The octupole polarizability of a Coulomb tail with a modified core, in three dimensions

One particle moves in the 3D continuum with H = −½∇² + V and V = −1/(2r) − (3/2)/(r + 2). The positive function ψ = (1 + r/2) exp(−r) solves Hψ = Eψ with E = −1/2, and so is the ground state. For W = r³ P₃(cos θ), bound α = 2⟨Wψ|(H − E)⁻¹|Wψ⟩/⟨ψ|ψ⟩ from both sides, using only averages in ψ. Bounds are rounded outwards. Widths are taken from the printed bounds; other table entries, intermediate steps and diagnostics use unrounded values.

As an exception, percentages come from the printed numbers.

The density ψ² has ⟨r⁴⟩ = 720/13, ⟨r⁵⟩ = 5985/26, ⟨r⁶⟩ = 28035/26, ⟨r⁷⟩ = 292005/52 and ⟨r⁸⟩ = 836325/26. With u = rψ′/ψ, ⟨u²r⁴⟩ = 1575/2, ⟨u²r⁵⟩ = 218295/52 and ⟨u²r⁶⟩ = 637875/26, and by parts ⟨2urᵏ⟩ = −(k + 3)⟨rᵏ⟩. The angular factor Y = P₃(cos θ) has mean square 1/7, and −r²∇²Y = 12Y.

For a trial response Fψ, the energy above E is ½⟨|∇F|²⟩, so Hylleraas's principle reads α ≥ ⟨4FW − |∇F|²⟩. With F = f(r)Y this is (1/7)⟨4fr³ − f′² − 12f²/r²⟩. The best multiple of r³ gives Kirkwood's α ≥ (1/7)×(28035/13)²/(15120/13) = 118815/208 ≈ 571.2. Adding r⁴ gives the matrix [15120/13, 71820/13; 71820/13, 392490/13] and source v = (28035/13, 292005/26), so f = 2r³/3 + r⁴/4 and α ≥ (1/7)×(441525/104) = 63075/104 ≈ 606.49.

From above, take any flow J that carries the induced charge, −∇·(ψ²J) = 2ψ²W. Then ⟨4FW − |∇F|²⟩ = ⟨|J|² − |J − ∇F|²⟩, so α ≤ ⟨|J|²⟩ (Thomson's principle), with no need for a gap. For J = aY r̂ + br∇Y, any a(r) fixes 12b = 2r⁴ + ra′ + (2 + 2u)a, and α ≤ (1/7)⟨a² + 12b²⟩. A purely angular flow gives α ≤ (1/21)⟨r⁸⟩ = 39825/26 ≈ 1532. For a = cr², the bound is (1/84)[1672650/13 − 2×(140175/13)c + Bc²], with B = 4×(1575/2) − 28×(720/13) = 20790/13. At c = 445/66 it is α ≤ 762175/1144 ≈ 666.3. Two terms have B = [20790/13, 98595/13; 98595/13, 1065645/26] and the source 5v, so a = 2r² + r³ and α ≤ 63075/104 ≈ 606.50.

With n terms on each side (powers 3, 4, 5, 6, … in f, and one lower in a):
n | ms | α ≥ | α ≤ | width/α
1 | 1 | 571 | 667 | 16%
2 | 3 | 63075/104 | 63075/104 | 0

The bounds meet, so J = ∇F and α is exact. Kirkwood's value, 118815/208, is 5.8% too low. Read backwards with the last row, Unsöld's α ≤ 2⟨W²⟩/Δ limits the gap Δ from E to this channel's spectrum to at most 0.5080, which says less than the continuum's threshold, 1/2 above E.